Ground state of 5 particles with the Yukawa repulsion exp(−2r)/r on an oblate spheroid

5 identical classical particles lie on the spheroid ρ² + (z/0.5)² = 1 (ρ is the distance from the z axis). Each of the 10 pairs adds v = exp(−2r)/r, with r the straight-line distance. Enclose the lowest energy E₀ over all configurations.

Bounds are rounded outwards (lower ones down, upper ones up). Gaps come from the printed bounds.

The tangent in r² at r = 1.58 gives v ≥ 0.082703 − 0.022373r² (rounded outwards). All points lie in a ball of squared radius 1, so Σ_pairs r² ≤ 25, and E₀ ≥ 0.267. A regular 5-gon at ρ = 1 has the distances 1.176, 1.902. Unrounded, they give v = 0.0810333, 0.0117114, so E₀ ≤ 0.463724.

The best of 600 numerical descents (point group D5h), with its particles grouped by place on the meridian, and with distances and energies from the unrounded positions:
particles | ρ | z | azimuths φ (°) | nearest r | Σv within
5 | 1 | 0 | 0 72 144 216 288 | 1.176 | 0.463724
The total, verified and rounded up, gives E₀ ≤ 0.463724.

Let K(x, x′) = Σ_m K_m(s, s′) cos m(φ − φ′), s being the place on the meridian. If each K_m is a positive semidefinite form in a few functions of s, then Σ_ij K, with i = j included, is a sum of squares. Subtracting it and sharing the one-body terms among the pairs gives E₀ ≥ 10 min [v − 2K(x, x′) + W(x) + W(x′)] with W = −K(x, x)/4. With functions adapted to the trial configuration above, a semidefinite program picks K at sampled positions, and the minimum is then bounded rigorously on small cells that cover all positions. Its dual, the relaxed optimum, is a pair distribution that no configuration need have. The table gives its (uncertified) particle count and mean z. Gaps are relative to 5a|v′(a)| = 1.34, with a = 1.18 the median nearest distance.
functions for m = 0, 1, … | relaxed optimum | lower bound | gap | seconds
2 1 | 5 at ≈0 | 0.267 | 15% | 4.1
4 1 1 | 5 at ≈0 | 0.4091 | 4.1% | 4.1
5 3 2 1 | 5 at ≈0 | 0.463656 | 0.0051% | 4.5

A harmonic costs nothing on a thin ring where its own sum vanishes. On the trial's largest row, the unrounded angles give Σ_ij cos m(φ − φ′) = 0 for m = 1 to 3. Most of the best kernel's gap of 6.8×10⁻⁵ is lost in passing from sampled positions to whole cells.

In all, 0.463656 ≤ E₀ ≤ 0.463724, a gap of 0.0051% against the tangent's 15%.